A sum of squares for an Anderson impurity model on a pentagon

The operator cᵢσ removes an electron of spin σ, with nᵢσ = c†ᵢσcᵢσ and nᵢ = nᵢ↑ + nᵢ↓. Summing over both spins, over all sites and over the bonds 1–2, 1–5, 2–3, 3–4, 4–5, H = −Σ t(c†ᵢσcⱼσ + h.c.) + Σ U nᵢ↑nᵢ↓ + Σ ε nᵢ. There are N particles. Enclose the lowest eigenvalue E₀ for
  t = 1 on 2–3, −1 on 4–5 and 2 elsewhere; U = 6 on site 1 and 0 elsewhere; ε = −5 on site 1 and 0 elsewhere; N = 4

Bounds are rounded outwards (lower ones down, upper ones up). Unless stated otherwise, percentages come from the rounded numbers as printed.

The aim is to write the energy as a constant plus squares A†A, whose means cannot be negative. H is unchanged by complex conjugation and ↑ ↔ ↓. Average the ground state over the group that these generate, and write ≃ between operators that then have equal means. Then H ≃ −10n₁↑ − 8c†₁↑c₂↑ − 8c†₁↑c₅↑ − 4c†₂↑c₃↑ − 8c†₃↑c₄↑ + 4c†₄↑c₅↑ + 6n₁↑n₁↓. Take
  A₁ = c₁↑ + 2c₃↑ − 2c₄↑ − n₁↓c₁↑
    A₁†A₁ = n₁↑ + 4n₃↑ + 4n₄↑ − n₁↑n₁↓ + (2c†₁↑c₃↑ − 2c†₁↑c₄↑ − 4c†₃↑c₄↑ − 2n₁↓c†₁↑c₃↑ + 2n₁↓c†₁↑c₄↑ + h.c.) ≃ n₁↑ + 4n₃↑ + 4n₄↑ + 4c†₁↑c₃↑ − 4c†₁↑c₄↑ − 8c†₃↑c₄↑ − n₁↑n₁↓ − 4n₁↑c†₁↓c₃↓ + 4n₁↑c†₁↓c₄↓
  A₂ = 4c₁↑ − 5c₂↑ + 2c₃↑ − 2c₄↑ − 5c₅↑ + 4n₁↓c₁↑
    A₂†A₂ = 16n₁↑ + 25n₂↑ + 4n₃↑ + 4n₄↑ + 25n₅↑ + 48n₁↑n₁↓ − (20c†₁↑c₂↑ − 8c†₁↑c₃↑ + 8c†₁↑c₄↑ + 20c†₁↑c₅↑ + 10c†₂↑c₃↑ − 10c†₂↑c₄↑ − 25c†₂↑c₅↑ + 4c†₃↑c₄↑ + 10c†₃↑c₅↑ − 10c†₄↑c₅↑ + 20n₁↓c†₁↑c₂↑ − 8n₁↓c†₁↑c₃↑ + 8n₁↓c†₁↑c₄↑ + 20n₁↓c†₁↑c₅↑ + h.c.) ≃ 16n₁↑ + 25n₂↑ + 4n₃↑ + 4n₄↑ + 25n₅↑ − 40c†₁↑c₂↑ + 16c†₁↑c₃↑ − 16c†₁↑c₄↑ − 40c†₁↑c₅↑ − 20c†₂↑c₃↑ + 20c†₂↑c₄↑ + 50c†₂↑c₅↑ − 8c†₃↑c₄↑ − 20c†₃↑c₅↑ + 20c†₄↑c₅↑ + 48n₁↑n₁↓ − 40n₁↑c†₁↓c₂↓ + 16n₁↑c†₁↓c₃↓ − 16n₁↑c†₁↓c₄↓ − 40n₁↑c†₁↓c₅↓
  A₃ = c†₂↑ + 2c†₃↑ + 2c†₄↑ − c†₅↑
    A₃†A₃ = 10 − n₂↑ − 4n₃↑ − 4n₄↑ − n₅↑ − (2c†₂↑c₃↑ + 2c†₂↑c₄↑ − c†₂↑c₅↑ + 4c†₃↑c₄↑ − 2c†₃↑c₅↑ − 2c†₄↑c₅↑ + h.c.) ≃ 10 − n₂↑ − 4n₃↑ − 4n₄↑ − n₅↑ − 4c†₂↑c₃↑ − 4c†₂↑c₄↑ + 2c†₂↑c₅↑ − 8c†₃↑c₄↑ + 4c†₃↑c₅↑ + 4c†₄↑c₅↑
  A₄ = 12c†₁↑ + 5c†₂↑ + 2c†₃↑ − 2c†₄↑ + 5c†₅↑ − 4n₁↓c†₁↑
    A₄†A₄ = 202 − 144n₁↑ − 80n₁↓ − 25n₂↑ − 4n₃↑ − 4n₄↑ − 25n₅↑ + 80n₁↑n₁↓ − (60c†₁↑c₂↑ + 24c†₁↑c₃↑ − 24c†₁↑c₄↑ + 60c†₁↑c₅↑ + 10c†₂↑c₃↑ − 10c†₂↑c₄↑ + 25c†₂↑c₅↑ − 4c†₃↑c₄↑ + 10c†₃↑c₅↑ − 10c†₄↑c₅↑ − 20n₁↓c†₁↑c₂↑ − 8n₁↓c†₁↑c₃↑ + 8n₁↓c†₁↑c₄↑ − 20n₁↓c†₁↑c₅↑ + h.c.) ≃ 202 − 224n₁↑ − 25n₂↑ − 4n₃↑ − 4n₄↑ − 25n₅↑ − 120c†₁↑c₂↑ − 48c†₁↑c₃↑ + 48c†₁↑c₄↑ − 120c†₁↑c₅↑ − 20c†₂↑c₃↑ + 20c†₂↑c₄↑ − 50c†₂↑c₅↑ + 8c†₃↑c₄↑ − 20c†₃↑c₅↑ + 20c†₄↑c₅↑ + 80n₁↑n₁↓ + 40n₁↑c†₁↓c₂↓ + 16n₁↑c†₁↓c₃↓ − 16n₁↑c†₁↓c₄↓ + 40n₁↑c†₁↓c₅↓
  (Σn − 4) ≃ −4 + 2n₁↑ + 2n₂↑ + 2n₃↑ + 2n₄↑ + 2n₅↑, whose mean is 0
Let W = 8A₁†A₁ + A₂†A₂ + 10A₃†A₃ + A₄†A₄ + 4(Σn − 4), and compare it with the energy term by term:
operator | coefficient in W | in 20H
c†₁↑c₂↑ | −40 − 120 = −160 | −160
c†₁↑c₅↑ | −40 − 120 = −160 | −160
c†₂↑c₃↑ | −20 + 10·(−4) − 20 = −80 | −80
c†₃↑c₄↑ | 8·(−8) − 8 + 10·(−8) + 8 = −144 | −160
c†₄↑c₅↑ | 20 + 10·4 + 20 = 80 | 80
n₁↑n₁↓ | 8·(−1) + 48 + 80 = 120 | 120
n₁↑ | 8 + 16 − 224 + 4·2 = −192 | −200
n₃↑ | 8·4 + 4 + 10·(−4) − 4 + 4·2 = 0 | 0
c†₁↑c₃↑ | 8·4 + 16 − 48 = 0 | 0
n₁↑c†₁↓c₃↓ | 8·(−4) + 16 + 16 = 0 | 0
n₄↑ | 8·4 + 4 + 10·(−4) − 4 + 4·2 = 0 | 0
c†₁↑c₄↑ | 8·(−4) − 16 + 48 = 0 | 0
n₁↑c†₁↓c₄↓ | 8·4 − 16 − 16 = 0 | 0
n₂↑ | 25 + 10·(−1) − 25 + 4·2 = −2 | 0
c†₂↑c₄↑ | 20 + 10·(−4) + 20 = 0 | 0
c†₂↑c₅↑ | 50 + 10·2 − 50 = 20 | 0
n₁↑c†₁↓c₂↓ | −40 + 40 = 0 | 0
c†₃↑c₅↑ | −20 + 10·4 − 20 = 0 | 0
n₅↑ | 25 + 10·(−1) − 25 + 4·2 = −2 | 0
n₁↑c†₁↓c₅↓ | −40 + 40 = 0 | 0
1 | 10·10 + 202 + 4·(−4) = 286 | 0
So 20H ≃ W − 286 − 8n₁↑ + 2n₂↑ + 2n₅↑ − 20c†₂↑c₅↑ − 16c†₃↑c₄↑. As ⟨W⟩ ≥ 0 and products of n's have means in [0, 1] and the other terms in [−½, ½], E₀ ≥ (−286 − 8 − 10 − 8)/20 = −78/5 = −15.6.

For an upper bound, fill the orthogonal orbitals (−4, −1, 3, 4, −4) and (4, 4, 4, 3, 1) with both spins. Then γᵢⱼ = ⟨c†ᵢcⱼ⟩ for one spin is the sum of vᵢvⱼ/|v|² over the orbitals v, so γ₁₁ = 16/29, γ₂₂ = γ₅₅ = 17/58, γ₃₃ = γ₄₄ = 25/58, γ₁₂ = γ₁₅ = 10/29, γ₂₃ = 13/58, γ₃₄ = 12/29, γ₄₅ = −13/58. By Wick's theorem, ⟨nᵢnⱼ⟩ = γᵢᵢγⱼⱼ − γᵢⱼ², without the last term for opposite spins, so ⟨n₁↑n₁↓⟩ = 256/841. This gives −16·(10/29) − 4·(13/58) − 8·(12/29) + 4·(−13/58) = −308/29 from the hopping, 6·(256/841) = 1536/841 from the interaction and −10·(16/29) = −160/29 from the site terms. So ⟨H⟩ ≤ −14.3115.

Hence −15.6 ≤ E₀ ≤ −14.3115, a gap of 12% of the energy that the trial state gains by hopping (10.621). Numerically (uncertified) E₀ ≈ −14.5315, so the lower bound has 83% of the slack. Of the unrounded lower bound's slack in the ground state, in shares rounded to add up, the squares in turn hold 22%, 3%, 2%, 12%, and the leftover terms 61%.